Band minimum with Rashba spin–orbit coupling and a Zeeman term, in an oblique lattice with plane group p2

A spin-½ particle in the infinite plane has H = p² + 0.3 p₁σy − 0.3 p₂σx + 0.05 σz + V, where p₁ and p₂ are the components of −i∇ along ∇x and across it (on the side of ∇y), and

V = −0.4 C₁ − 0.6 C₂
C₁ = cos x
C₂ = cos y

The coordinates are the phases bᵢ·r of the cell's reciprocal basis, so ∇² = ∂x² + 0.5∂x∂y + 1.5∂y², with energies in units of ħ²b₁²/2m. Reciprocal vectors G = (h, j) have integer entries, and |G|² = h² + 0.5hj + 1.5j². Bound its least energy E₁ over all Bloch vectors. Γ is the point k = 0.

Bounds are rounded outwards (lower ones down, upper ones up), and squared distances are rounded up. Percentages come from the printed numbers.

Term by term, V ≥ v = −(0.4×1 + 0.6×1) = −1. First bound E₀, the least energy of p² + V, whose eigenfunction is positive and so fully symmetric.

function | t = p² | mean square
f₁ = 1 | 0 | 1
f₂ = cos x | 1 | 1/2
f₃ = cos y | 1.5 | 1/2
f₄ = cos(x − y) | 2 | 1/2
f₅ = cos(x + y) | 3 | 1/2
f₆ = cos 2y | 6 | 1/2

C₁f₁ = f₂
C₂f₁ = f₃
Vf₁ = −0.4 f₂ − 0.6 f₃
C₁f₃ = (1/2) f₄ + (1/2) f₅
C₂f₃ = (1/2) f₁ + (1/2) f₆
Vf₃ = −0.3 f₁ − 0.2 f₄ − 0.2 f₅ − 0.3 f₆

Orthogonal to f₁ and f₃, p² + V ≥ t + v ≥ 1 − 1 = 0. So E = −0.339 is a lower bound if the Schur complement of p² + V − E on f₁ and f₃ is nonnegative. Each other function lowers that by at most the product of its couplings over t + v − E, which leaves [[a, b], [b, c]], with
a = 0.339 − 0.08/0.339 ≥ 0.103
c = 0.9195 − 0.02/1.339 − 0.02/2.339 − 0.045/5.339 ≥ 0.8875
b = −0.3
As a > 0 and ac ≥ b², E₀ ≥ −0.339. From above, f₁ + u f₃ has energy (−0.6 u + 0.75 u²)/(1 + 0.5 u²), and u = 0.37 gives E₀ ≤ −0.111. More functions give −0.18818 ≤ E₀ ≤ −0.18817.

Without V the least energy is min [p² − √(0.09 p² + 0.0025)] = −0.05, so E₁ ≥ −1.0500. Multiplying the minimizing spinor plane wave by that eigenfunction gives E₁ ≤ E₀ − 0.05 ≤ −0.2381. Completing squares, H = (p₁ + 0.15σy)² + (p₂ − 0.15σx)² − 0.045 + 0.05σz + V. A gauge field, even a matrix one, can't bring the kinetic energy below that of the spinor's modulus, so this diamagnetic inequality gives E₁ ≥ E₀ − 0.045 − 0.05 ≥ −0.2832. Or give a share s of p² to the spin terms and the rest to V, and add the two parts' least energies. These rows include the best of s = 0.1, 0.2, …, 0.9:

s | spin part ≥ | lattice part ≥ | E₁ ≥
0.1 | −0.2278 | −0.2065 | −0.4343
0.3 | −0.0834 | −0.2548 | −0.3382
0.5 | −0.0589 | −0.3283 | −0.3872

V's symmetries, with the spin turned to match, leave 1/2 of the zone, a polygon with corners (3/23, −12/23), (−3/23, 12/23), (14/23, −10/23), (9/23, 10/23) and (9/23, −13/23). Keep 78 spinor waves, and use H ≥ p² − 0.3 |p| − 1.05 on the rest, with |p| ≥ |G| − max |k|, in a Schur complement at energy 0.6, to get a lower matrix. Cut the domain into cells, and let μ be the lower matrix's least eigenvalue at k, which is at most the lowest band there. For any point c, μ − |k − c|² is concave in k, so its least value at the corners bounds the whole cell. With rounded entries, eight triangles give E₁ ≥ −0.3132:

corners | μ there | c | squared distance to c | least difference
(0, 0), (−3/23, 12/23), (9/46, 5/23) | −0.2493, −0.1282, −0.2054 | (−0.05, 0.18) | 0.0466, 0.1680, 0.0671 | −0.2962
(3/23, −12/23), (0, 0), (6/23, −1/23) | −0.1282, −0.2493, −0.2294 | (0.09, −0.18) | 0.1700, 0.0486, 0.0689 | −0.2983
(3/23, −12/23), (14/23, −10/23), (6/23, −1/23) | −0.1282, −0.0882, −0.2294 | (0.21, −0.22) | 0.1550, 0.1854, 0.0539 | −0.2833
(3/23, −12/23), (14/23, −10/23), (9/23, −13/23) | −0.1282, −0.0882, −0.0882 | (0.33, −0.48) | 0.0467, 0.0871, 0.0121 | −0.1753
(9/46, 5/23), (−3/23, 12/23), (9/23, 10/23) | −0.2054, −0.1282, −0.0882 | (0.1, 0.31) | 0.0176, 0.0960, 0.1264 | −0.2242
(6/23, −1/23), (0, 0), (9/23, 10/23) | −0.2294, −0.2493, −0.0882 | (0.14, 0.15) | 0.0591, 0.0639, 0.2206 | −0.3132
(6/23, −1/23), (1/2, 0), (9/23, 10/23) | −0.2294, −0.1817, −0.0882 | (0.3, 0.11) | 0.0399, 0.0472, 0.1814 | −0.2696
(6/23, −1/23), (14/23, −10/23), (1/2, 0) | −0.2294, −0.0882, −0.1817 | (0.35, −0.14) | 0.0177, 0.1592, 0.0624 | −0.2474

Ritz's value at Γ gives E₁ ≤ −0.249235. The slack is the distance to the best upper bound, as a share of E₀ − E₁ ≈ 0.0611. Now bisect the worst cell repeatedly, each half keeping its parent's bound if that is better. Here the corner values and distances aren't rounded.

method | E₁ ≥ | slack | time
diamagnetic | −0.2832 | 56% | –
sharing, s = 0.3 | −0.3382 | 146% | –
three triangles | −0.5277 | 456% | 12 ms
eight triangles | −0.3116 | 102% | 52 ms
30 triangles | −0.2518 | 4.2% | 0.2 s
120 triangles | −0.249236 | 0.0016% | 0.9 s

So −0.249236 ≤ E₁ ≤ −0.249235. The spin terms gain between 1.22 and 1.23 times what they do without V. At other couplings:

spin–orbit terms times | E₀ − E₁ | without V | a near-best k
0.5 | [0.0526, 0.0527] | 0.0500 | (0, 0)
1 | [0.0610, 0.0611] | 0.0500 | (0, 0)
1.5 | [0.0826, 0.0828] | 0.0630 | (0.15, −0.12)